Traces of powers of H for the XXZ model on a triangle

Each site has a spin ½ with Pauli matrices X, Y, Z, and a string is a product of these. From symmetries and four moments of the spectrum, bound the lowest eigenvalue E₀ of
  H = −3X₁X₂ − 3Y₁Y₂ − 3X₁X₃ − 3Y₁Y₃ − X₂X₃ − Y₂Y₃ − Z₁Z₂ − Z₁Z₃ − 2Z₂Z₃

Bounds are rounded outwards (lower ones down, upper ones up). Percentages come from the rounded numbers as printed.

Let τ be the trace divided by 8, which picks out the constant term. Then τ(H) = 0 and τ(H²) = 9 + 9 + 9 + 9 + 1 + 1 + 1 + 1 + 4 = 44. The commuting pairs give
  2(−3X₁X₂)(−3Y₁Y₂) = −18Z₁Z₂
  2(−3X₁X₂)(−3X₁X₃) = 18X₂X₃
  2(−3X₁X₂)(−X₂X₃) = 6X₁X₃
  2(−3X₁X₂)(−Z₁Z₂) = −6Y₁Y₂
  2(−3Y₁Y₂)(−3Y₁Y₃) = 18Y₂Y₃
  2(−3Y₁Y₂)(−Y₂Y₃) = 6Y₁Y₃
  2(−3Y₁Y₂)(−Z₁Z₂) = −6X₁X₂
  2(−3X₁X₃)(−3Y₁Y₃) = −18Z₁Z₃
  2(−3X₁X₃)(−X₂X₃) = 6X₁X₂
  2(−3X₁X₃)(−Z₁Z₃) = −6Y₁Y₃
  2(−3Y₁Y₃)(−Y₂Y₃) = 6Y₁Y₂
  2(−3Y₁Y₃)(−Z₁Z₃) = −6X₁X₃
  2(−X₂X₃)(−Y₂Y₃) = −2Z₂Z₃
  2(−X₂X₃)(−2Z₂Z₃) = −4Y₂Y₃
  2(−Y₂Y₃)(−2Z₂Z₃) = −4X₂X₃
  2(−Z₁Z₂)(−Z₁Z₃) = 2Z₂Z₃
  2(−Z₁Z₂)(−2Z₂Z₃) = 4Z₁Z₃
  2(−Z₁Z₃)(−2Z₂Z₃) = 4Z₁Z₂
so H² = 44 − 14Z₁Z₂ + 14X₂X₃ + 14Y₂Y₃ − 14Z₁Z₃. Pairing equal strings, τ(H³) = −14 − 14 + 14 + 14 = 0 and τ(H⁴) = 44² + 14² + 14² + 14² + 14² = 2720.

By Samuelson's inequality, a value taken by a fraction w of a list is within √(variance·(1/w − 1)) of its mean. With w = 1/8, E₀ ≥ −√(44·7) = −2√77 ≥ −17.5500. But X₁X₂X₃ and Z₁Z₂Z₃ commute with H and anticommute with each other, so every level is at least double. Then w = 1/4 and E₀ ≥ −2√33 ≥ −11.4892.

The same inequality holds for the spectrum of (H − 5/2)². For (H − a)², the mean is τ(H²) + a² and the variance is τ(H⁴) − τ(H²)² − 4aτ(H³) + 4a²τ(H²). Here the mean is 44 + 25/4 = 201/4 and the variance is 2720 − 1936 + 1100 = 1884. So (E₀ − 5/2)² ≤ 201/4 + √(1884·3) = 201/4 + 6√157, and E₀ ≥ −8.6996.

The best mixed state proportional to (H − b)² has as its energy the lower root of τ(H²)x² − τ(H³)x − τ(H²)². From 44x² − 1936 = 0, E₀ ≤ −2√11 ≤ −6.6332. To do better, take the state (unnormalized, with Z = 1 on ↑):
  5|↑↑↓⟩ + 5|↑↓↑⟩ − 3|↑↓↓⟩ + 7|↓↑↑⟩ − 2|↓↑↓⟩ − 2|↓↓↑⟩ on sites 1, 2 and 3, with ⟨X₁X₂⟩ = ⟨X₁X₃⟩ = ⟨Y₁Y₂⟩ = ⟨Y₁Y₃⟩ = 41/58, ⟨Z₁Z₂⟩ = ⟨Z₁Z₃⟩ = −1/2, ⟨X₂X₃⟩ = ⟨Y₂Y₃⟩ = 1/2, ⟨Z₂Z₃⟩ = 0
This gives ⟨H⟩ = −3·(41/58) − 3·(41/58) − 3·(41/58) − 3·(41/58) − 1/2 − 1/2 + 1/2 + 1/2 = −246/29 ≤ −8.4827.

Hence −8.6996 ≤ E₀ ≤ −8.4827, a gap of 2.6% of the trial energy's depth below the spectrum's mean (at 0). Numerically (uncertified) E₀ ≈ −8.4853, so the lower bound has 99% of the slack.